The 1sσ level of FHe¹⁰⁺ at R = 1 bohr

An electron in ℝ³ has H = −½Δ − 9/r_A − 2/r_B in atomic units, with A and B fixed 1 apart. In ξ = r_A+r_B and η = r_B−r_A, 1sσ has axial angular momentum m = 0, no node in ξ and no node in η. We enclose the 1sσ eigenvalue E.

Bounds are rounded outwards (lower ones down, upper ones up). Gaps and percentages come from the printed numbers, unless stated otherwise.

At R = 0 the level is the 1s state of charge 11, at −121/2. At large R, 1sσ becomes A's n = 1 parabolic state with n₁ = 0, n₂ = 0, at −81/2. The multipole series −81/2 − 2/R estimates −42.5000, without proof.

With E = −2p², 2r_Ar_B(H−E) splits into
X = −∂(ξ²−1)∂ + p²(ξ²−1) − 11ξ on ξ > 1 and Y = −∂(1−η²)∂ + p²(1−η²) − 7η on |η| < 1.
Let α be X's lowest eigenvalue, and β Y's lowest. Both grow with p, and they cancel at the p of 1sσ. So any p and λ with α ≥ λ ≥ −β prove E ≥ −2p², and the reverse inequalities prove the reverse.

For a lower bound take p = 4.62 and λ = −1.97, and put ν = 11/2p = 25/21 and x = 9.24(ξ−1). Expand in Laguerre functions, f = e^(−x/2) Σ cₖLₖ(x). X is the diagonal 18.48(k+1/2) − ν(ν−1) − 11, plus D†D with D = x d/dx + x/2 − 4/21. D†D is a sum of squares that link neighbouring k. Dropping the squares that reach k ≥ 2 can only lower X + 1.97. It leaves a diagonal tail ≥ 36.9 and this form, exact in the proof and rounded here:
−0.01676c₀² + 18.46c₁² + (0.1905c₀ + c₁)².
Gaussian elimination, here and below on the exact form, gives the pivots 0.0195 (c₀), 17.6 (c₁). Each negative one counts an eigenvalue under λ, and with no negative pivot, α ≥ −1.97.

On series Σ (2l+1)uₗPₗ(η) of Legendre polynomials, Y − 1.97 has the form Σ [(2l+1)(l²+l−8.97)uₗ² + 7(l+1)(uₗ−uₗ₊₁)² + 21.3444(l+1)(l+2)(uₗ−uₗ₊₂)²/(2l+3)]. Dropping the squares that reach l ≥ 8 leaves a tail ≥ 63.03 and this symmetric 8×8 band matrix:
l | diagonal | to l+1 | to l+2 | pivot
0 | 12.26 | −7 | −14.23 | 12.3
1 | 25.70 | −14 | −25.61 | 21.7
2 | 70.97 | −21 | −36.59 | 31.9
3 | 143.3 | −28 | −47.43 | 43.5
4 | 257.1 | −35 | −58.21 | 60.3
5 | 424.7 | −42 | −68.96 | 116
6 | 578.6 | −49 | – | 296
7 | 823.4 | – | – | 711
With no negative pivot, β ≥ 1.97 and E ≥ −2(4.62)² ≥ −42.69.

For an upper bound keep every square, but set the coefficients with k ≥ 2 or l ≥ 8 to zero, which can only raise α and β. At p = 4.6, λ = −1.98 and ν = 55/46, X + 1.98 gives
−0.05393c₀² + 18.35c₁² + (0.1957c₀ + c₁)² + (−0.8043c₁)²,
which is about −0.016 at (c₀, c₁) = (1, 0), so α < −1.98. Y − 1.98 gives Σ [(2l+1)(l²+l−8.98)uₗ² + 7(l+1)(uₗ−uₗ₊₁)² + 21.16(l+1)(l+2)(uₗ−uₗ₊₂)²/(2l+3)], which is about −1.1 at (u₀, u₁, u₂, u₃, u₄, u₅, u₆, u₇) = (29, 23, 14, 7, 3, 1, 0, 0). So β < 1.98 and E < −42.32.

Keeping N Laguerre and L Legendre terms, and tuning p, gives these bounds on E. The spreads are the distances between the two bounds on α, and on β, at the true p.
N | L | α spread | β spread | lower | upper | gap/(−E) | time
0 | 0 | – | – | −158 | none | – | 5 ms
2 | 2 | 6×10⁻⁵ | 13 | −133 | −27 | 249% | 8 ms
2 | 4 | 6×10⁻⁵ | 3 | −66.4 | −40.0 | 62% | 9 ms
2 | 6 | 6×10⁻⁵ | 0.2 | −43.5 | −42.4 | 2.6% | 6 ms
2 | 8 | 6×10⁻⁵ | 0.003 | −42.515 | −42.500 | 0.035% | 6 ms
2 | 10 | 6×10⁻⁵ | 2×10⁻⁵ | −42.50179 | −42.50142 | 0.00087% | 7 ms
3 | 12 | 4×10⁻⁷ | 5×10⁻⁸ | −42.5014513 | −42.5014491 | 5.2×10⁻⁶% | 7 ms
The first row, with no squares, solves 2p + 5.5/p − 30.25/p² = 18. With long cuts but one whole group of squares omitted, the bound is −106 without p²(1−η²) (149% too low), −46.3 without 7(1−η) (8.9% too low) and −42.66 without D†D (0.37% too low). The estimate −42.5000 was 0.0034% too high.

Uncertified, the eigenfunctions of X and Y for 1sσ have ⟨ξ⟩ = 1.111, ⟨ξ²⟩ = 1.246, ⟨η⟩ = 0.888 and ⟨η²⟩ = 0.801. So ⟨1/r_A⟩ = 2(1.111 + 0.888)/(1.246 − 0.801) = 8.98, ⟨1/r_B⟩ = 2(1.111 − 0.888)/(1.246 − 0.801) = 1.00. Their unrounded values give ⟨−½Δ⟩ = 40.5 and, by the virial theorem, dE/dR = 2.0.

Changing the number of η nodes from 0, cuts that reach a gap of 0.01% before rounding give:
level | ξ, η nodes | p | N | L | E
1sσ | 0, 0 | 4.6 | 2 | 9 | [−42.503, −42.501]
2pσ | 0, 1 | 2.6 | 2 | 8 | [−13.158, −13.156]
3dσ | 0, 2 | 2.0 | 3 | 8 | [−8.2334, −8.2331]
4fσ | 0, 3 | 1.4 | 4 | 8 | [−4.0799, −4.0797]
5gσ | 0, 4 | 1.1 | 5 | 8 | [−2.4753, −2.4749]